Particular solutions in a convex quadrilateral

The vertices are A(0, 0), B(1, 0), C(2, 1) and D(0, 1), anticlockwise. Enclose the lowest eigenvalues of the continuum −∇² with hard walls.

Bounds are rounded outwards (lower ones down, upper ones up), and the relative error ε is rounded up.

In polar coordinates about a corner, with θ = 0 on the next side and continuous across the polygon, write [ν] = J_ν(3.9r) sin νθ. If ν is a multiple of 180°/angle, this vanishes on both adjacent sides. The sum u of the terms below solves −∇²u = 3.9²u exactly, and is fitted to be small on the walls. Every fit starts from an accurate finite-element estimate of the level.

corner | angle | terms | r, θ at (0.6, 0.6) | value there
A | 90° | 0.03[2] − 0.01[4] + 0.01[6] + 0.04[8] | 0.8485, 45.0° | 0.0141
B | 135° | 1.92[4/3] − 0.38[8/3] + 0.03[4] + 1.45[16/3] − 1.38[20/3] + 0.05[8] | 0.7211, 78.7° | 0.9945
C | 45° | none | 1.456, 15.9° | 0
D | 90° | −0.02[2] + 0.01[4] + 0.01[6] | 0.7211, 56.3° | −0.0096

side | u at its midpoint, corner by corner | proved bound on its size along the side
AB | −0.00076 | 0.00078
BC | −0.00421 + 0.00253 = −0.00168 | 0.0018
CD | −0.0055 + 0.0077 = 0.0022 | 0.0038
DA | −0.00039 | 0.00099

On the disc of radius 0.4 about (0.6, 0.6), the angular mean of u is 0.999 J₀(3.9r), whose square integrates to 0.999²π×0.4²(J₀² + J₁²), with J₀ = 0.478 and J₁ = 0.566 at the rim. So ‖u‖ ≥ 0.524. Then ε = (wall maximum)√area/‖u‖ ≤ 0.0038√1.5/0.524 ≤ 0.0089, and Moler–Payne puts a level between 3.9²/(1 ± ε), in [15.07, 15.35]. It is λ₁, since finite elements prove λ₂ ≥ 29.2. Longer sums, with the wavenumber refitted, give:

terms | relative error ε | lower | upper | time
16 | 0.0028 | 15.154 | 15.240 | 60 ms
24 | 4.0×10⁻⁵ | 15.1966 | 15.1979 | 70 ms
32 | 1.2×10⁻⁶ | 15.197233 | 15.197271 | 0.1 s
40 | 2.1×10⁻⁷ | 15.1972487 | 15.1972552 | 0.1 s

With one corner left out and all 32 terms placed at the others, ε is 0.018 without B (ν = 4/3), 5.6×10⁻⁷ without C (ν = 4), 1.6×10⁻⁷ without A (ν = 2) and 1.1×10⁻⁷ without D (ν = 2).

Higher levels are enclosed in the same way, and numbered by finite-element bounds on their neighbours.

level | the one before ≤ | the next ≥ | ε, 40 terms | enclosure
2 | 15.2 | 44.4 | 1.5×10⁻⁷ | 29.5214766 to 29.5214856
3 | 29.6 | 48.7 | 1.1×10⁻⁵ | 44.94799 to 44.94899
4 | 45.0 | 64.3 | 9.7×10⁻⁸ | 49.3480172 to 49.3480268